Moment hierarchy for the spin-1/2 Heisenberg model on the bilayer breathing kagome lattice, J = (0.5, 0.8, 1)

Spins 1/2 sit on the infinite bilayer breathing kagome lattice. Its 2D cell has six sites (A1 to A6), and A2(1,−1) is A2 shifted by (1,−1) cells. Each cell's 15 bonds form three symmetry classes:
class 1, J₁ = 0.5: A1–A2, A1–A3, A2–A3, A4–A5, A4–A6, A5–A6 (in a layer, making triangles)
class 2, J₂ = 0.8: A1–A2(1,−1), A1–A3(0,−1), A2–A3(−1,0), A4–A5(0,−1), A4–A6(1,−1), A5–A6(1,0) (in a layer, making triangles)
class 3, J₃ = 1: A1–A4, A2–A6, A3–A5 (rungs, making dimers)
H = Σ J Sᵢ·Sⱼ counts each bond once, with ħ = 1. Bound the ground-state energy per site, e.

Bounds and proved ranges are rounded outwards (lower ends down, upper ends up), and a tiny safety margin can shift even round values. Gaps and percentages come from the printed numbers.

Let c₁, c₂, c₃ be the means of ⟨S·S⟩ over each class. Then e = 0.5 c₁ + 0.8 c₂ + 0.5 c₃. Squares give a first bound. Their four-spin terms cancel by S×S = iS, and an unbonded pair is given its extreme S·S.
Let S be A1's spin, and L₁ the sum over A2, A3, L₂ the sum over A2(1,−1), A3(0,−1) and L₃ the spin of A4. For U = −2.1 S − 0.2 L₁ − 0.3 L₂ − 0.5 L₃ + iS×(0.4 L₁ + 0.6 L₂ + L₃) and V = 1 + S·(0.4 L₁ + 0.6 L₂ + L₃),
  0 ≤ U†·U + V² = 4.3075 + 3S·L₁ + 4.26 S·L₂ + 6.3 S·L₃ + 0.16 L₁² + 0.48 L₁·L₂ + 0.8 L₁·L₃ + 0.36 L₂² + 1.2 L₂·L₃ + L₃².
On average S·L₁ = 2c₁, S·L₂ = 2c₂, S·L₃ = c₃, L₁² = 1.5 + 2c₁, L₁·L₂ ≤ 1, L₁·L₃ ≤ 0.5, L₂² = 1.5 + 2c₂, L₂·L₃ ≤ 0.5 and L₃² = 0.75, so 6.32 c₁ + 9.24 c₂ + 6.3 c₃ ≥ −7.3175.
Multiplying by 5/63 gives e ≥ −0.58076 + R, with the remainder R = −0.00159 c₁ + 0.06667 c₂ (rounded away from zero). Since c₁ ≤ 1/4 and c₂ ≥ −3/4, R ≥ −0.0504. So e ≥ −0.6312.

Any state bounds e from above. These repeat a unit along the given cell vectors, perhaps with commuting or disjoint gates on top, so that interval arithmetic can evaluate them on the infinite lattice.
optimized unit | repeated by | e ≤
six unentangled spins | (1,0) (0,1) | −0.2875 + 10⁻⁶
six spins with 15 commuting gates exp(−iθSᶻSᶻ), one a bond, in local axes | (1,0) (0,1) | −0.4119
one 12-site cluster | (1,0) (1,−2) | −0.4758
two 12-site clusters joined by eight 3-site gates | (2,0) (0,2) | −0.4768

The matrix ⟨P†Q⟩ over any list of operators is positive semidefinite in every state. A ground state averaged over symmetries keeps its energy, so entries can be equated under translations and 12 point operations, and many vanish or coincide by spin symmetries and time reversal. Optimizing over the remaining entries, or moments, is a semidefinite program, whose dual certificate is verified in interval arithmetic. The list is centred on A1, with 1 included, and reach is the sum of an operator's sites' distances from the centre, in bonds. For example, with A1, A2, A3(0,−1) as sites 0 to 2, the matrix's real part, summed over components, includes
P \ Q | S₀ | S₁ | S₂ | iS₀×S₁ | iS₀×S₂
S₀ | 3/4 | c₁ | c₂ | −c₁ | −c₂
S₁ | c₁ | 3/4 | ⟨S₁·S₂⟩ | c₁ | 0
S₂ | c₂ | ⟨S₁·S₂⟩ | 3/4 | 0 | c₂
iS₀×S₁ | −c₁ | c₁ | 0 | 3/8 − (1/2)c₁ | (1/2)⟨S₁·S₂⟩
iS₀×S₂ | −c₂ | 0 | c₂ | (1/2)⟨S₁·S₂⟩ | 3/8 − (1/2)c₂

rung | operators added (how many) | moments | e ≥ | relative gap to −0.4768 | uncertified c₁, c₂, c₃ | seconds
1 | Sᵢ to reach 1 (6) | 7 | −0.8626 | 81% | −0.38, −0.38, −0.75 | <0.1
2 | Sᵢ to reach 3 (40) | 50 | −0.8626 | 81% | −0.38, −0.38, −0.75 | <0.1
3 | Sᵢ·Sⱼ on bonds to reach 4 (29) | 124 | −0.6347 | 33% | −0.25, −0.25, −0.62 | <0.1
4 | Sᵢ×Sⱼ on bonds to reach 5 (61) | 464 | −0.5188 | 8.8% | −0.15, −0.22, −0.54 | 0.2
5 | rank-2 SᵢSⱼ on bonds to reach 4 (29) | 464 | −0.5188 | 8.8% | −0.15, −0.22, −0.54 | 0.2
6 | products of spins two steps apart to reach 2 (60) | 1095 | −0.5156 | 8.1% | −0.16, −0.20, −0.55 | 0.6
7 | three-spin products to reach 2 (40) | 1246 | −0.5079 | 6.5% | −0.14, −0.19, −0.57 | 1
8 | Sᵢ·Sⱼ on bonds to reach 8 (147); rank-2 SᵢSⱼ on bonds to reach 5 (61); products of spins two steps apart to reach 3 (96); three-spin products to reach 4 (168) | 4475 | −0.5051 | 5.9% | −0.13, −0.18, −0.58 | 29
Rank 2 is the symmetric traceless part of the tensor product, and pairs two steps apart get all three products. Three-spin products live on connected triples, as Sᵢ(Sⱼ·Sₖ) and Sᵢ·(Sⱼ×Sₖ). The levels of a two-arm star require c₁ + c₃ ≥ −1, but rungs 1 and 2 have −1.13 and −1.13. Rung 3 has −0.87.

Starting from rung 7's −0.5079, each group of operators is either dropped or extended by one shell, and the extensions' gains were used to choose rung 8:
operators | e ≥ if dropped | next reach (how many) | moments | e ≥ if extended
Sᵢ | −0.5149 | 4 (72) | 1703 | −0.5079
Sᵢ·Sⱼ on bonds | −0.5080 | 5 (61) | 1484 | −0.5078
Sᵢ×Sⱼ on bonds | −0.5145 | 6 (75) | 1436 | −0.5079
rank-2 SᵢSⱼ on bonds | −0.5079 | 5 (61) | 1484 | −0.5079
products of spins two steps apart | −0.5086 | 3 (96) | 1630 | −0.5075
three-spin products | −0.5156 | 3 (104) | 1465 | −0.5062
Dropping three-spin products costs most, 0.0077 or 25% of that rung's gap. Of the extensions that were run, that of three-spin products gains most, 0.0017 or 5.5% of that rung's gap. Adding Sᵢ·Sⱼ on bonds gained 0.2279 at first, but only 0.0001 of that is lost by dropping them now.

Rung 8 raises the −0.6312 worked out above to −0.5051, with a separate certificate that isn't printed. So −0.5051 ≤ e ≤ −0.4768, which is 0.1893 to 0.2176 below the unentangled state's −0.2875. Diagonalizing 18 sites with periods (1,1) (1,−2) gives an uncertified −0.5053, which the lower bound rules out for the infinite lattice. Minimizing and maximizing a mean under rung 7 and e ≤ −0.4768 bounds it too.
symmetry-averaged mean | rung 8, uncertified | best trial state | proved range
c₁ | −0.135 | −0.054 | −0.225 to −0.017
c₂ | −0.183 | −0.181 | −0.243 to −0.089
c₃ | −0.582 | −0.610 | −0.699 to −0.391
S·S on A1–A5 (2 steps) | 0.107 | not run | 0.012 to 0.143
S·S on A1–A5(0,−1) (2 steps) | 0.128 | not run | 0.073 to 0.142
S·S on A1–A1(1,0) (3 steps) | −0.019 | not run | ≥ −0.280
S·S on A1–A5(−1,0) (3 steps) | −0.038 | not run | not run
S·S on A1–A4(1,0) (4 steps) | 0.019 | not run | not run

At other values of J₁, rung 7 and a state with commuting gates, its repeating unit and angles chosen afresh for each row, give these bounds, beside the rung's uncertified means:
J₁ | e ≥ | e ≤ | relative gap | c₁ | c₂ | c₃ | S·S on A1–A5
−0.1 | −0.4704 | −0.3875 | 21% | 0.03 | −0.19 | −0.63 | −0.04
0.1 | −0.4704 | −0.3837 | 23% | −0.03 | −0.19 | −0.63 | 0.03
0.3 | −0.4837 | −0.3934 | 23% | −0.10 | −0.19 | −0.61 | 0.08
0.7 | −0.5396 | −0.4357 | 24% | −0.17 | −0.18 | −0.54 | 0.12
0.9 | −0.5762 | −0.4642 | 24% | −0.19 | −0.18 | −0.52 | 0.13
1.3 | −0.6579 | −0.5317 | 24% | −0.21 | −0.18 | −0.48 | 0.13